Lattice gas on the hcp lattice, with a hard core, V₁′, V₃ and V₄

The infinite hcp lattice consists of the integer points (x, y, z) with x − y ≡ 0 mod 3 for even z and x − y ≡ 1 mod 3 for odd z, with metric R² = x² + xy + y² + 2z². Each site has an occupation n = 0 or 1, and H = Σ V nᵢnⱼ, counting each pair once, with couplings labelled by symmetry class. No two particles may form a pair of class 1.

class | R² | example | pairs per site
1 | 3 | (0,0,0) to (1,1,0), Δz = 0 | 3
1′ | 3 | (0,0,0) to (1,0,1), Δz = ±1 | 3
3 | 8 | (0,0,0) to (0,0,2) | 1
4 | 9 | (0,0,0) to (2,1,1), Δz = ±1 | 6

Bound the least energy per site E₀ at each density θ from 0 to close packing, for (V₁′, V₃, V₄) = (12, −7, 11), (10, −1, −2), (5, 1, 1) and (20, 1, −8).

With spatial averages θ = ⟨n⟩ and P = ⟨nᵢnⱼ⟩, the energy per site is E = 3V₁′P₁′ + V₃P₃ + 6V₄P₄. An inequality that holds in every state of a small cluster can be averaged over all the cluster's symmetry images. That makes it a linear constraint on these moments in any configuration, periodic or not. Below, a, b, c, … are the values on a cluster's sites, in order, and brackets give the classes of their pairs. Coexisting domains of two structures attain the chord between their points (θ, E). Kanamori's method proves a chord to be E₀ by writing E minus the chord as a sum of nonnegative terms.

For (12, −7, 11), E = 36P₁′ − 7P₃ + 66P₄. A search of periodic cells suggests these structures, with moments (θ, P₁′, P₃, P₄):
I: the empty lattice; (0, 0, 0, 0); E = 0
II: particles only at (0,0,0), (0,2,1), with periods (0,0,2), (2,2,0), (−2,4,0) (8-site cell, D0₁₉ order); (1/4, 0, 1/4, 0); E = −7/4
III: particles only where x ≡ 0 mod 3 (6-site cell, space group Cmcm); (1/3, 1/9, 1/3, 1/9); E = 9

On the pair a (0,0,0), b (0,0,2) [in class 3], L₁ = ⟨b(1−a)⟩ = θ − P₃ ≥ 0.
Chord I–II is exact, as E + 7θ = 7L₁ + 36P₁′ + 66P₄ ≥ 0.
On the tetrahedron a (0,0,0), b (1,1,0), c (−1,2,0), d (0,−1,1) [ab, ac, bc excluded; ad in class 1′; bd, cd in 4], the integer N = a+b+c+d has ⟨N⟩ = 4θ and ⟨N²⟩ = 4θ + 2P₁′ + 4P₄, so (N−1)(N−2) ≥ 0 gives L₂ = 1 − 4θ + P₁′ + 2P₄ ≥ 0.
On the regular tetrahedron a (2,−1,0), b (0,0,0), c (1,1,0), d (1,0,1) [ab, ac, bc excluded; ad, bd, cd in 1′], N = a+b+c+d has ⟨N⟩ = 4θ and ⟨N²⟩ = 4θ + 6P₁′, so (N−1)(N−2) ≥ 0 gives L₃ = 1 − 4θ + 3P₁′ ≥ 0.
Chord II–III is exact, as E − (129θ − 34) = 7L₁ + 33L₂ + L₃ ≥ 0.
On (0,0,0), (1,1,0), (−1,2,0) [all pairs excluded], only one particle fits, so L₄ = 1 − 3θ ≥ 0.
Also 1/3 − θ = (1/3)L₄, so III is close-packed.

So at chemical potential μ the ground state has θ = 1/4 for −7 < μ < 129. A linear program at fixed θ also bounds E₀, starting from the range that the one-site moment leaves each term alone (Fréchet's inequalities). The table gives its bound at the θ of II and III as larger clusters are admitted, and the worst gap there, relative to |E| = 9 of III.

θ | 1/4 | 1/3 | gap
each term alone (Fréchet) | −7/4 | −7/3 | 126%
plus L on ≤ 3 sites | −7/4 | −7/3 | 126%
plus L on ≤ 4 sites | −7/4 | 9 | 0

For (10, −1, −2), E = 30P₁′ − P₃ − 12P₄. The candidates are:
I: θ = 0, E = 0
IV: particles only where 4x − y ≡ 0, 7 mod 18 (12-site cell, space group P2₁/m); (1/6, 0, 1/6, 1/12); E = −7/6
V: particles only where y + 2z ≡ 0 mod 4 (8-site cell, space group Pmmn); (1/4, 0, 1/4, 1/12); E = −5/4
III: θ = 1/3, E = 5/3

On (0,0,0), (−1,2,0), (2,1,1) [ab excluded; ac, bc in 4], (a+b−c)(a+b−c−1) ≥ 0 gives L₅ = θ − 2P₄ ≥ 0.
Chord I–IV is exact, as E + 7θ = L₁ + 6L₅ + 30P₁′ ≥ 0.
On a (0,0,0), b (1,1,0), c (−1,2,0), d (0,3,0), e (1,0,1), f (−1,1,1), g (2,1,1), k (0,2,1), add these lines, whose means follow the arrows:
  3(d + g) − (a + b + c + e + f + k) → 0
  4af + ae + be + bk + cf + ck − 3(bg + dk) → 3P₁′
  −3(ag + cg + de + df) → −12P₄
  ak + bf + ce − 3dg → 0, in a further class 2, with R² = 6
Over 36 allowed states the least sum is −1, so L₆ = 1 + 3P₁′ − 12P₄ ≥ 0.
Chord IV–V is exact, as E − (−θ − 1) = L₁ + L₆ + 27P₁′ ≥ 0.
Chord V–III is exact, as E − (35θ − 10) = L₁ + 9L₃ + L₆ ≥ 0.
So θ = 1/6 for −7 < μ < −1 and θ = 1/4 for −1 < μ < 35. At θ = 1/3 the linear program's bound, with Fréchet's inequalities always kept, drops from 5/3 to 1 without L₆. No other single L matters there.

For (5, 1, 1), E = 15P₁′ + P₃ + 6P₄. The candidates are:
I: θ = 0, E = 0
VI: particles only where 2x − z ≡ 0 mod 6 (6-site cell, space group R32); (1/6, 0, 0, 0); E = 0
II: θ = 1/4, E = 1/4
VII: particles only where x + z ≡ 0 mod 3 (6-site cell, space group C2/c); (1/3, 1/9, 0, 1/9); E = 7/3

Chord I–VI is exact, as E = 15P₁′ + P₃ + 6P₄ ≥ 0.
On a (0,0,0), b (−2,1,0), c (1,1,0), d (−1,2,0), e (0,−1,1), f (1,0,1), g (−1,1,1), k (0,2,1), l (0,0,2), add:
  k − (a + b + c + d + e + f + g) → −6θ
  2(ae + el) + af + ag + bg + cf + ck + dg + dk → 11P₁′
  2al → 2P₃
  bf + bk + ce + de → 4P₄
  be + cg + df − ak − 2kl → 0, in class 2
  bc − ek → 0, in a further class 4′, with R² = 9
Over 72 allowed states the least sum is −1, so L₇ = 1 − 6θ + 11P₁′ + 2P₃ + 4P₄ ≥ 0.
Chord VI–II is exact, as E − (3θ − 1/2) = (1/2)L₇ + (19/2)P₁′ + 4P₄ ≥ 0.
On the triangular bipyramid a (1,0,−1), b (2,−1,0), c (0,0,0), d (1,1,0), e (1,0,1) [bc, bd, cd excluded; ab, ac, ad, be, ce, de in 1′; ae in 3], N = a+b+c+d+e has ⟨N⟩ = 5θ and ⟨N²⟩ = 5θ + 12P₁′ + 2P₃, so (N−1)(N−2) ≥ 0 gives L₈ = 1 − 5θ + 6P₁′ + P₃ ≥ 0.
Chord II–VII is exact, as E − (25θ − 6) = 3L₂ + 2L₃ + L₈ ≥ 0.
So θ = 1/6 for 0 < μ < 3 and θ = 1/4 for 3 < μ < 25. At θ = 1/3 the linear program's bound drops from 7/3 to 5/3 without L₂. No other single L matters there.

For (20, 1, −8), E = 60P₁′ + P₃ − 48P₄. The candidates are:
I: θ = 0, E = 0
IV: θ = 1/6, E = −23/6
V: θ = 1/4, E = −15/4
VII: θ = 1/3, E = 4/3

On a (1,0,−1), b (2,1,−1), c (0,2,−1), d (2,−1,0), e (0,0,0), f (3,0,0), g (1,1,0), k (−1,2,0), l (2,2,0), m (0,3,0), o (3,−1,1), p (1,0,1), r (−1,1,1), s (2,1,1), t (0,2,1), u (1,3,1), add:
  a + b + c + d + e + f + k + l + m + p + s + t → 12θ
  ad + ae + bf + bl + ck + cm + dp + ep + fs + kt + ls + mt − (gp + gs + gt) → 9P₁′
  ap + bs + ct → 3P₃
  −(dr + eo + fu + ku + lo + mr) − 2(al + am + be + bk + cd + cf + dt + es + ft + ks + lp + mp) → −30P₄
  ao + ar + bo + bu + cr + cu − (as + at + bp + bt + cp + cs) → 0, in a further class 5, with R² = 11
Over 1,064 allowed states the least sum is 0, so L₉ = 4θ + 3P₁′ + P₃ − 10P₄ ≥ 0.
Chord I–IV is exact, as E + 23θ = 19L₅ + L₉ + 57P₁′ ≥ 0.
On a (1,0,−1), b (−1,1,−1), c (2,1,−1), d (0,2,−1), e (2,−1,0), f (0,0,0), g (3,0,0), k (1,1,0), l (−1,2,0), m (2,2,0), o (0,3,0), p (1,0,1), r (−1,1,1), s (2,1,1), t (0,2,1), add:
  4(c + e + o + s) − 2(b + r) − 4(f + k + l) → 0
  6(bf + bl + fr + lr) + 5(af + dl + fp + lt) + cg + cm + gs + ms − (ae + do + ep + ot) − 2(ck + ks) → 40P₁′
  2(ap + dt) → 4P₃
  −2(be + bo + er + or) − 3(am + dg + gt + mp) − 4(cf + cl + fs + ls) − 5(ao + de + et + op) → −56P₄
  2(bk + kr) + al + df + ft + lp − (ag + ce + co + dm + es + gp + mt + os) → 0, in class 2
  2(em + fg + go + lm) − 2(bc + el + fo + rs) → 0, in class 4′
  ar + bp + bt + dr − (as + cp + ct + ds) → 0, in class 5
Over 684 allowed states the least sum is −4, so L₁₀ = 1 + 10P₁′ + P₃ − 14P₄ ≥ 0.
On a cluster of 15 sites, optimized weights (not listed), checked on all 684 allowed states, give L₁₁ = 11 − 12θ + 90P₁′ + 6P₃ − 114P₄ ≥ 0.
Chord IV–V is not proved: E − (θ − 97/24) = (21/8)L₆ + (1/2)L₁₀ + (1/12)L₁₁ + (317/8)P₁′ ≥ 0 falls 1/24 short, at moments (5/24, 0, 1/6, 1/12) for which no structure was found.
Chord V–VII is exact, as E − (61θ − 19) = 14L₃ + 4L₆ + L₈ ≥ 0.

The searches whose results were kept took 1 s, with candidate clusters and inequalities already listed.